Bottom of the lowest band, from local energies, in a tetragonal lattice with space group P4̄c2

A particle in the infinite continuum has H = −∇² + V, where

V = 0.8 C₁ + 1.5 C₂ − 0.6 C₃
C₁ = cos x + cos y
C₂ = sin x sin y sin z
C₃ = cos x sin 2z − cos y sin 2z

The coordinates are the phases bᵢ·r of the cell's reciprocal basis, so ∇² = ∂x² + ∂y² + 0.75∂z², with energies in units of ħ²b₁²/2m. Reciprocal vectors G = (h, j, l) have integer entries, and |G|² = h² + j² + 0.75l². Bound the least energy E₀, which is measured from V's mean.

Bounds are rounded outwards (lower ones down, upper ones up). Percentages come from the printed numbers.

Term by term V ≥ −(0.8×2 + 1.5×1 + 0.6×2) = −4.3, and subdividing the cell proves V ≥ v = −1.93. To improve on E₀ ≥ −1.93, write H = (∇ + ∇S)†·(∇ + ∇S) + ε, with S real and periodic. Here ε = V + ∇²S − |∇S|² is the local energy of exp(−S). The first term is nonnegative and annihilates exp(−S), so min ε ≤ E₀ ≤ max ε (Barta).

Build S from C₁, C₂ and C₃. Each symmetrized wave C below has −∇²C = tC, so its coefficient in ∇Cᵢ·∇Cⱼ is that in CᵢCⱼ times (tᵢ + tⱼ − t)/2.

wave | t | size at most
C₁ | 1 | 2
C₂ | 2.75 | 1
C₃ | 4 | 2
C₄ = cos x cos y | 2 | 1
C₅ = cos 2z | 3 | 1
C₆ = cos 2x + cos 2y | 4 | 2
C₇ = sin 2x sin y cos z − sin x sin 2y cos z | 5.75 | 2
C₈ = sin 2x sin y sin z + sin x sin 2y sin z | 5.75 | 2
C₉ = cos 2x cos 2z + cos 2y cos 2z | 7 | 2
C₁₀ = cos 2x sin 2z − cos 2y sin 2z | 7 | 2
C₁₁ = cos 2x cos 2y | 8 | 1
C₁₂ = cos 2x cos 2y cos 2z | 11 | 1
C₁₃ = sin 2x sin y cos 3z − sin x sin 2y cos 3z | 11.75 | 2
C₁₄ = cos 4z | 12 | 1
C₁₅ = cos x cos y cos 4z | 14 | 1
C₁₆ = cos 2x cos 4z + cos 2y cos 4z | 16 | 2

C₁² = 1 + 2 C₄ + (1/2) C₆, so |∇C₁|² = 1 − (1/2) C₆
C₁C₂ = (1/2) C₈, so ∇C₁·∇C₂ = −(1/2) C₈
C₁C₃ = (1/2) C₁₀, so ∇C₁·∇C₃ = −(1/2) C₁₀
C₂² = 1/8 − (1/8) C₅ − (1/8) C₆ + (1/8) C₉ + (1/8) C₁₁ − (1/8) C₁₂, so |∇C₂|² = 11/32 − (5/32) C₅ − (3/32) C₆ − (3/32) C₉ − (5/32) C₁₁ + (11/32) C₁₂
C₂C₃ = (1/4) C₇ − (1/4) C₁₃, so ∇C₂·∇C₃ = (1/8) C₇ + (5/8) C₁₃
C₃² = 1/2 − C₄ + (1/4) C₆ − (1/2) C₁₄ + C₁₅ − (1/4) C₁₆, so |∇C₃|² = 2 − 3 C₄ + (1/2) C₆ + C₁₄ − 3 C₁₅ + C₁₆

For S = s₁C₁ + s₂C₂ + s₃C₃, ε has mean −s₁² − 0.34375 s₂² − 2 s₃², and its terms include C₁ times 0.8 − s₁, C₂ times 1.5 − 2.75 s₂ and C₃ times −0.6 − 4 s₃.

The coefficients 0.8, 6/11 and −0.15 would make ∇²S cancel V. Tuned for a term-by-term estimate, S = 0.15 C₁ + 0.54 C₂ − 0.15 C₃ gives
ε = −0.1677375 + 0.65 C₁ + 0.015 C₂ + 0.0675 C₄ + 0.0455625 C₅ + 0.0273375 C₆ + 0.02025 C₇ + 0.081 C₈ + 0.0273375 C₉ − 0.0225 C₁₀ + 0.0455625 C₁₁ − 0.1002375 C₁₂ + 0.10125 C₁₃ − 0.0225 C₁₄ + 0.0675 C₁₅ − 0.0225 C₁₆.
The waves add up to at most 2.2683 in size, so E₀ ≥ −2.437, which is no better than v.

Tuned for the true minimum, S = 0.43 C₁ + 0.38 C₂ − 0.11 C₃ gives
ε = −0.2587375 + 0.37 C₁ + 0.455 C₂ − 0.16 C₃ + 0.0363 C₄ + 0.0225625 C₅ + 0.0999375 C₆ + 0.01045 C₇ + 0.1634 C₈ + 0.0135375 C₉ − 0.0473 C₁₀ + 0.0225625 C₁₁ − 0.0496375 C₁₂ + 0.05225 C₁₃ − 0.0121 C₁₄ + 0.0363 C₁₅ − 0.0121 C₁₆.
At (π/2, π/2, 3π/2), ε ≈ −0.825, and subdivision proves −0.829 ≤ ε ≤ 0.75 everywhere.

Since min ε is concave in S, it can be maximized numerically, and then proved by subdivision. The listed waves join S in order of their terms' sizes in the last ε above. The shortfall is measured from the upper end of −0.6101 ≤ E₀ ≤ −0.6100, which Ritz's method and a Schur complement give in 519 fully symmetric functions (the ground state is positive, so it has that symmetry).

waves in S | rounded coefficients of C₁, C₂, C₃ | E₀ ≥ | relative shortfall | time
C₁, C₂ and C₃ | 0.43, 0.38, −0.11 | −0.824 | 35% | 0.5 s
+ C₆, C₈ | 0.53, 0.41, −0.11 | −0.756 | 24% | 1.4 s
+ C₁₀, C₁₂, C₁₃ | 0.57, 0.46, −0.12 | −0.701 | 15% | 3.0 s
+ C₄, C₅, C₇, C₉, C₁₁, C₁₄, C₁₅, C₁₆ | 0.58, 0.47, −0.13 | −0.666 | 9.2% | 0.7 s
+ 16 more from the previous row's ε | 0.63, 0.50, −0.13 | −0.630 | 3.3% | 1.1 s

Second-order perturbation theory gives −0.8²×1/1 − 1.5²×(1/8)/2.75 − 0.6²×(1/2)/4 ≈ −0.7873, which is provably too low, by about 29% of |E₀|.

Scale V by λ, and compare the first row's bound and relative shortfall with those of the Schur complement on the 8 functions of least t, which lowers λV among the rest to a floor proved afresh for each λ. Barta's bounds use the unrounded coefficients.

λ | E₀ at most | floor of λV | rounded coefficients in S | Barta | Schur
0.25 | −0.048052 | −0.482 | 0.17, 0.13, −0.037 | −0.0929 (93%) | −0.048065 (0.027%)
1 | −0.6100 | −1.93 | 0.43, 0.38, −0.11 | −0.824 (35%) | −0.6174 (1.2%)
4 | −4.44 | −7.71 | 0.92, 1.0, −0.31 | −4.97 (12%) | −5.46 (23%)
16 | −23.0 | −30.9 | 1.8, 2.4, −0.73 | −24.7 (7.4%) | −33.7 (47%)

Barta's bound is the higher only at λ = 4 and 16.